Three to six bosons with a Gaussian well and Coulomb repulsion in two dimensions: energy bounds

N bosons move in the two-dimensional continuum at zero total momentum, with H = Σpᵢ²/2m + Σv(rᵢⱼ) and
v(r) = −3 exp(−r²) + 0.45/r.
Units are ħ = m = 1. Bound the ground-state energy E for N = 3 to 6, and decide which clusters are stable.

Bounds and ranges are rounded outwards (lower ends down, upper ends up), with pair levels and h's gap to the continuum rounded down, and ⟨h⟩ and its terms up. Percentages come from the printed numbers, and those after ≤ are rounded up.

Pair bounds. E is at least the number of pairs times the lowest level of h = −a∇² + v. Dropping each pair's overall motion gives a = 1/(N − 1); the Hall–Post identity Σ(pᵢ − pⱼ)² = NΣpᵢ² − (Σpᵢ)² drops nothing and gives a = 2/N. From above, exp(−Σrᵢⱼ²/2Ns) gives each pair ⟨h⟩ = a/2s − 3/(1 + 2s) + 0.45 √(π/2)/√s. Percentages are gaps to the best upper bound, relative to its size.

N = 3. With a = 0.5, E ≥ 3 × (−0.2509) = −0.7527 (88%); with a ≈ 0.6667, E ≥ 3 × (−0.1454) = −0.4362 (9.1%, 0.02 s). At s = 0.846, E ≤ 3 × (0.3941 − 0.5012) = −0.3213; a function of Σrᵢⱼ² reaches −0.3750.

N = 4. With a ≈ 0.3333, E ≥ 6 × (−0.4020) = −2.4120 (70%); with a = 0.5, E ≥ 6 × (−0.2509) = −1.5054 (6.3%, 0.02 s). At s = 0.646, E ≤ 6 × (0.3870 − 0.6071) = −1.3206; a function of Σrᵢⱼ² reaches −1.3612.

N = 5. With a = 0.25, E ≥ 10 × (−0.505) = −5.050 (59%); with a = 0.4, E ≥ 10 × (−0.335) = −3.350 (5.7%, 0.02 s). At s = 0.545, E ≤ 10 × (0.3670 − 0.6714) = −3.0440; a function of Σrᵢⱼ² reaches −3.0736.

N = 6. With a = 0.2, E ≥ 15 × (−0.580) = −8.700 (52%); with a ≈ 0.3333, E ≥ 15 × (−0.402) = −6.030 (5.5%, 0.02 s). At s = 0.484, E ≤ 15 × (0.3444 − 0.7137) = −5.5395; a function of Σrᵢⱼ² reaches −5.5618.

Upper bounds from sums of K Gaussians exp(−Σcᵢⱼrᵢⱼ²), symmetrized as needed:
system | K | E ≤ | gap to the best lower bound | time
N = 3 | 1 | −0.3216 | 29% | 0.02 s
N = 3 | 4 | −0.3983 | 9.5% | 0.1 s
N = 3 | 12 | −0.3996 | 9.2% | 0.4 s
N = 3 | 32 | −0.3997 | 9.1% | 2.3 s
N = 4 | 1 | −1.321 | 13% | 0.02 s
N = 4 | 4 | −1.414 | 6.5% | 0.4 s
N = 4 | 10 | −1.416 | 6.3% | 1.3 s
N = 4 | 24 | −1.416 | 6.3% | 8.7 s
N = 5 | 1 | −3.044 | 9.7% | 0.03 s
N = 5 | 2 | −3.148 | 6.4% | 0.6 s
N = 5 | 6 | −3.170 | 5.7% | 5.0 s
N = 5 | 14 | −3.170 | 5.7% | 35 s
N = 6 | 1 | −5.540 | 8.6% | 0.2 s
N = 6 | 2 | −5.689 | 6.0% | 7.8 s
N = 6 | 4 | −5.710 | 5.6% | 29 s
N = 6 | 7 | −5.714 | 5.5% | 111 s
Temple's inequality is not used, as it needs ⟨H²⟩, which for this potential and these states diverges.

Uncertified moments, in h's lowest level / in the last trial state:
N | ⟨T⟩ | rms r | R: probability of r < R
3 | 1.063 / 1.095 | 1.554 / 1.452 | 0.42: 0.097 / 0.098; 1.1: 0.507 / 0.507; 3: 0.952 / 0.970
4 | 2.245 / 2.276 | 1.245 / 1.184 | 0.38: 0.100 / 0.103; 0.93: 0.497 / 0.493; 2.3: 0.951 / 0.968
5 | 3.735 / 3.693 | 1.095 / 1.062 | 0.36: 0.102 / 0.108; 0.85: 0.498 / 0.490; 2: 0.953 / 0.966
6 | 5.489 / 5.288 | 1.005 / 0.9891 | 0.34: 0.098 / 0.108; 0.8: 0.499 / 0.489; 1.8: 0.953 / 0.961
Dividing ⟨h⟩'s excess by h's even-parity gap bounds the chance that a pair is outside that level: (−0.13323 + 0.1454)/0.1453 ≤ 8.4% for N = 3, (−0.23600 + 0.2509)/0.2508 ≤ 6.0% for N = 4, (−0.3170 + 0.335)/0.334 ≤ 5.4% for N = 5 and (−0.3809 + 0.402)/0.401 ≤ 5.3% for N = 6.

Results. Two particles have energy in [−0.017121, −0.017120]. For N = 3, −0.4362 ≤ E ≤ −0.3997: it is 0.382 to 0.420 below its lowest break-up threshold. For N = 4, −1.5054 ≤ E ≤ −1.416: it is 0.97 to 1.11 below its lowest break-up threshold. For N = 5, −3.350 ≤ E ≤ −3.170: it is 1.66 to 1.94 below its lowest break-up threshold. For N = 6, −6.030 ≤ E ≤ −5.714: it is 2.36 to 2.86 below its lowest break-up threshold.